The first electron miniband of a CdZnSe/ZnSe superlattice with five layers in 8.8 nm

At zero in-plane momentum, an electron's envelope u(z) has H = −(d/dz) p (d/dz) + V, with p = (38.1/m) meV nm² for a relative mass m. These model layers repeat without end:

layer | material | d (nm) | V (meV) | m
1 | ZnSe | 0.5 | 250 | 0.16
2 | Cd0.3Zn0.7Se | 2.5 | 0 | 0.14
3 | ZnSe | 0.8 | 250 | 0.16
4 | Cd0.3Zn0.7Se | 2.5 | 0 | 0.14
5 | Cd0.15Zn0.85Se | 2.5 | 120 | 0.15

Enclose miniband 1 for all Bloch vectors, in meV.

All bounds are rounded outwards (lower ones down, upper ones up). Widths, gaps and percentages come from the printed bounds.

A free (Neumann) cut lets u jump, so it can only lower the levels. A hard (Dirichlet) one forces u = 0, and can only raise them. Neither leaves any dependence on the Bloch vector. Cutting all five interfaces leaves boxes with levels V + p(jπ/d)², from j = 0 if free and j = 1 if hard. Here p ≈ 238.13, 272, 238.13, 272, 254 and pπ²/d² ≈ 9401, 430, 3672, 430, 401. Rounded outwards, the free levels start 0, 0 and the hard ones 430, 430.

Cutting through the middles of layers 1 and 3 leaves two wells.

between layers | lowest free levels ≥ | lowest hard levels ≤
1 and 3 | 46.1, 365.9 | 260.8
3 and 1 | 63.0 | 126.9, 389.4

Sorted, these put miniband 1 in [46.1, 126.9] and miniband 2 above 63.0, which doesn't separate them.

Each level is certified by a count. A layer's solution with end values u and w gives ⟨H − E⟩ = a(u² + w²) − 2buw, where q = √(|E − V|/p), a = pq cot qd and b = pq/sin qd (hyperbolic if E < V). Adding these forms gives an exact Schur complement, a cyclic matrix in which neighbouring interfaces couple by −b (the last by +b if u is antiperiodic). So the levels below E number Σ ⌊qd/π⌋, over layers with E > V, plus that matrix's negative pivots (Wittrick–Williams).

By Floquet theory the bottom of miniband 1 is the first periodic level. At E = 60.6, with p and q unrounded in the later columns:

layer | E − V | q | qd | a | b
1 | −189.4 | 0.8918 | 0.446 | 507.41 | 460.83
2 | 60.6 | 0.4719 | 1.180 | 52.95 | 138.91
3 | −189.4 | 0.8918 | 0.713 | 346.53 | 273.83
4 | 60.6 | 0.4719 | 1.180 | 52.95 | 138.91
5 | −59.4 | 0.4836 | 1.209 | 146.86 | 80.50

From the interface before layer 1, the diagonal is 654.27, 560.36, 399.48, 399.48, 199.81 and the corner entry −80.50. These rounded entries have pivots 654, 236, 318, 163, 0.65, of the same signs as the exact ones, so the count is 0 + 0 = 0 and the bottom is above 60.6.

The top of miniband 1 is the first antiperiodic level. At E = 80:

layer | E − V | q | qd | a | b
1 | −170 | 0.8449 | 0.422 | 504.25 | 462.37
2 | 80 | 0.5422 | 1.355 | 32.27 | 151.04
3 | −170 | 0.8449 | 0.676 | 341.67 | 276.14
4 | 80 | 0.5422 | 1.355 | 32.27 | 151.04
5 | −40 | 0.3968 | 0.992 | 132.93 | 86.67

From the interface before layer 1, the diagonal is 637.18, 536.52, 373.94, 373.94, 165.20 and the corner entry 86.67. These rounded entries have pivots 637, 201, 260, 81.2, −0.37, of the same signs as the exact ones, so the count is 0 + 1 = 1 and the top is below 80.

Bisecting on the same count gives the levels for each choice of cut:

cut at | bottom ≥ | top ≤ | excess over the last row's width | time
every interface | 0 | 430 | 2129% | –
every barrier | 46.1 | 126.9 | 319% | 0.2 s
middle of layer 1 only | 53.3 | 82.3 | 50% | 69 ms on average
middle of layer 2 only | 58.9 | 90.7 | 65% | –
middle of layer 3 only | 60.2 | 106.4 | 140% | –
middle of layer 4 only | 60.6 | 100.8 | 108% | –
middle of layer 5 only | 58.8 | 81.8 | 19% | –
no cut | 60.67 | 79.96 | – | 62 ms

The free cut in layer 1 loses about 7.4 at the bottom. Adding γu² just after it and subtracting γu² just before it changes nothing in the uncut crystal, but makes the bound 58.75 at γ = 38, 60.67 at γ = 77 and 44.82 at γ = 150 meV nm. These γ are chosen from the uncut crystal's edge state, as about half, once and twice its p(du/dz)/u ≈ 76.6 there.

With no cut, the bottom is also at most 60.68 and the top at least 79.95, so the width lies in [19.27, 19.29]. Miniband 2 starts in [108.27, 108.28], so the gap above lies in [28.31, 28.33].